Stability against breakup of charges (−2, +5, −1, −1, −1) of masses (10, 5, 1, 1, 1)

Five point charges move in continuous three-dimensional space, with H = Σ pᵢ²/2mᵢ + Σᵢ<ⱼ qᵢqⱼ/rᵢⱼ and ħ = 1. Particles 1 to 5 have charges −2, +5, −1, −1, −1 and masses 10, 5, 1, 1, 1. E is the bottom of the spectrum, at zero total momentum. No exclusion principle is imposed, as if identical particles were bosons or all had different internal states. Labels such as 12 name groups of particles. Is there a bound state, and by how much?

All bounds are rounded outwards (lower ones down, upper ones up). Percentages come from the printed numbers and, except the first trial function's, are rounded down.

By the HVZ theorem the continuum starts at the lowest breakup into two fragments. A trial energy proves binding only against lower bounds on those. A fragment with no attraction counts as 0, and a pair with attraction −g/r and ν = 1/mᵢ + 1/mⱼ has −g²/(2ν). Triples are bounded below by a verified local energy (Barta) or by their pairs, and quadruples by a splitting into triples. Upper bounds come from Gaussians or from their own breakups. Rounded outwards:
12: g = 10, ν = 0.3, energy [−166.667, −166.666]
23, 24, 25: g = 5, ν = 1.2, energy [−10.417, −10.416]
123, 124, 125: [−171.139, −170.866], at least 2.5% below its pair 12
234, 235, 245: [−18.403, −18.377], at least 76% below its pair 23
1234, 1235, 1245: [−173.915, −173.449]
2345: [−24.253, −24.130]

The breakups, up to symmetry, are:
fragments | their charges | energy
1234 + 5 | +1, −1 | [−173.915, −173.449]
123 + 45 | +2, −2 | [−171.139, −170.866]
345 + 12 | −3, +3 | [−166.667, −166.666]
2345 + 1 | +2, −2 | [−24.253, −24.130]
234 + 15 | +3, −3 | [−18.403, −18.377]
134 + 25 | −4, +4 | [−10.417, −10.416]
1345 + 2 | −5, +5 | 0
The lowest is 1234 + 5. If the lowest breakup has oppositely charged fragments, their 1/r tail binds them. Here every breakup is of that type. So the system is bound whatever a trial function gives.

A first trial function is exp(−Σ aᵢⱼrᵢⱼ²), with a₁₂ = 310, a₂₃ = a₂₄ = a₂₅ = 1.0 and the rest zero. Its kinetic energy is (3/2)Σaν ≈ (3/2)(310 × 0.3 + 3 × 1.0 × 1.2) ≈ 144.9. Each ⟨1/r⟩ is √(8/(πΩ)), where Ω is the pair's resistance in a network of conductances aᵢⱼ: Ω₁₂ = 0.003226, Ω₁₃ = Ω₁₄ = Ω₁₅ = 1.003, Ω₂₃ = Ω₂₄ = Ω₂₅ = 1.000, Ω₃₄ = Ω₃₅ = Ω₄₅ = 2.000. The potential energy is −10 × 28.10 + 6 × 1.593 − 15 × 1.596 + 3 × 1.128 ≈ −292.0. The total, about −147.1, is 15% short of −173.915.

Sums of such Gaussians, symmetrized and with every aᵢⱼ locally optimized as a random search adds terms, under a growing cap on their widths, give in ball arithmetic the upper bounds U. Margins are relative, and rounded down.
Gaussians | U | margin below −173.915 | below −173.449 (no proof) | seconds
1 | −148.7 | −14.5% | −14.3% | 0.05
4 | −173.7 | −0.124% | 0.144% | 0.3
12 | −174.6 | 0.393% | 0.663% | 1.4
35 | −174.716 | 0.460% | 0.730% | 3.9
100 | −174.732 | 0.469% | 0.739% | 12
300 | −174.733 | 0.470% | 0.740% | 66

U first passes −173.915 with 12 Gaussians. The system is bound, by at least 0.818. A separate splitting of H into triples gives E ≥ −175.34, so the binding energy is at most 1.90.

In the last trial state (⟨1/r⟩ is rounded so as to raise the energy, and ⟨r⟩ is uncertified):
pairs | qᵢqⱼ | ⟨1/r⟩ | ⟨r⟩ | ⟨r⟩ of the pair alone
12 | −10 | 33.333 | 0.0450 | 0.0450
13, 14, 15 | +2 | 2.1988 | 0.727 | –
23, 24, 25 | −5 | 2.2068 | 0.727 | 0.360
34, 35, 45 | +1 | 1.2604 | 1.09 | –